The lowest band of a two-dimensional electron in a stepped magnetic field

H = −∂²/∂x² + (−i∂/∂y − A(x))² acts in the continuum plane. The field B = A′ is 2 for x < 0, 0 for 0 < x < 2 and 1 for x > 2, and A(0) = 0. Enclose E, the bottom of the spectrum.

Bounds are rounded outwards (lower ones down, upper ones up), and the least values of G and the parabolas' minima are rounded down. Gaps come from the printed numbers.

Here A = 2x, 0 and x − 2 in turn. For ψ = e^(iky)f(x), the potential for f is (A − k)², with lowest level E(k). The commutator of the two velocities gives H ≥ B ≥ 0. Keeping some kinetic energy, H ≥ −0.64∂²/∂x² + 0.6B, a potential with steps 1.2, 0 and 0.6 whose spectrum starts above 0.397.

From above, take f = 4 + 3x − x² on −1 < x < 4, and 0 elsewhere.
x | ∫f² | ∫f′² | ∫Af² | ∫A²f²
−1 to 0 | 181/30 | 49/3 | −97/30 | 284/105
0 to 2 | 976/15 | 14/3 | 0 | 0
2 to 4 | 496/15 | 62/3 | 292/15 | 1808/105
The best k is ⟨A⟩ ≈ 0.1558, with energy 0.4000 + 0.1913 − 0.0243, so E ≤ 0.567.

At k = 0.1, for any continuous F, expanding ∫(f′ + Ff)² ≥ 0 bounds E(k) by the least of G = F′ − F² + (A − 0.1)².
x | F | G | least
below −0.5 | −0.72 + 1.6x | 1.0916 + 1.904x + 1.44x² | 0.462
−0.5 to −0.25 | −0.76 + 1.52x | 0.9524 + 1.9104x + 1.6896x² | 0.419
−0.25 to 0 | −0.8 + 1.36x | 0.73 + 1.776x + 2.1504x² | 0.420
0 to 0.25 | −0.8 + 1.04x | 0.41 + 1.664x − 1.0816x² | 0.410
0.25 to 0.5 | −0.72 + 0.72x | 0.2116 + 1.0368x − 0.5184x² | 0.438
0.5 to 0.75 | −0.62 + 0.52x | 0.1456 + 0.6448x − 0.2704x² | 0.400
0.75 to 1 | −0.59 + 0.48x | 0.1419 + 0.5664x − 0.2304x² | 0.437
1 to 1.25 | −0.55 + 0.44x | 0.1475 + 0.484x − 0.1936x² | 0.437
1.25 to 1.5 | −0.5 + 0.4x | 0.16 + 0.4x − 0.16x² | 0.400
1.5 to 1.75 | −0.56 + 0.44x | 0.1364 + 0.4928x − 0.1936x² | 0.405
1.75 to 2 | −0.7 + 0.52x | 0.04 + 0.728x − 0.2704x² | 0.414
2 to 2.25 | −0.94 + 0.64x | 4.1664 − 2.9968x + 0.5904x² | 0.412
2.25 to 2.5 | −1.12 + 0.72x | 3.8756 − 2.5872x + 0.4816x² | 0.417
2.5 to 2.75 | −1.12 + 0.72x | 3.8756 − 2.5872x + 0.4816x² | 0.400
2.75 to 3 | −1.12 + 0.72x | 3.8756 − 2.5872x + 0.4816x² | 0.402
above 3 | −1.66 + 0.9x | 2.5544 − 1.212x + 0.19x² | 0.621
So E(0.1) ≥ 0.400, against an uncertified estimate of 0.468.

Outside −4 ≤ k ≤ 4, |A − k| ≥ 4 for 0 ≤ x ≤ 2. Any zero of A − k then has 2.5 magnetic lengths of uniform field on each side. Cut out with Neumann ends, that oscillator starts above 0.98|B|, and the potential is higher everywhere else, so E(k) ≥ 0.98. In between, E(k) − k² is a minimum of functions linear in k, so it's concave and lies above its chords. Fine step potentials bound E(k) at each node:
k | E(k) ≥ | parabola below E back to the last node (rounded) | its minimum
−4 | 1.999 | – | –
−2 | 1.927 | k² + 5.9640k + 9.8550 | 0.962 at −2.98
−0.6 | 0.793 | k² + 1.7900k + 1.5070 | 0.705 at −0.90
0 | 0.470 | k² + 0.0617k + 0.4700 | 0.469 at −0.03
0.1 | 0.467 | k² − 0.1300k + 0.4700 | 0.465 at 0.07
0.3 | 0.503 | k² − 0.2200k + 0.4790 | 0.466 at 0.11
0.9 | 0.805 | k² − 0.6967k + 0.6220 | 0.500 at 0.35
2 | 0.996 | k² − 2.7264k + 2.4487 | 0.590 at 1.36
3 | 0.999 | k² − 4.9970k + 6.9900 | 0.747 at 2.50
4 | 0.999 | k² − 7.0000k + 12.9990 | 0.749 at 3.50
The weakest stretch, 0 to 0.1, gives E ≥ 0.465.

Finite elements at k = 0.069 give E ≤ 0.467013. Adding nodes where the bound is weakest, with each E(k) bounded to five places:
nodes | weakest k | lower | gap/max abs(B) | seconds
2 | 0.06 | −15 | 7.7 | 0.9
4 | −1.81 | −2.9 | 1.7 | 1
7 | −0.64 | 0.06 | 0.20 | 2
11 | 0.07 | 0.46688 | 6.7e-5 | 3
12 | 0.07 | 0.466965 | 2.4e-5 | 4
With 12 nodes, the parabolas stay above the unrounded upper bound outside [0.06, 0.1], so any minimizing k lies there.

At k = 0.069, ⟨x⟩ ≈ 1.31, ⟨(A − k)²⟩ ≈ 0.136 and E″ ≈ 1.4, and the regions hold 0.0699, 0.7045 and 0.2256 of the state (uncertified). The band dips at least 0.532 below the bulk Landau level 1.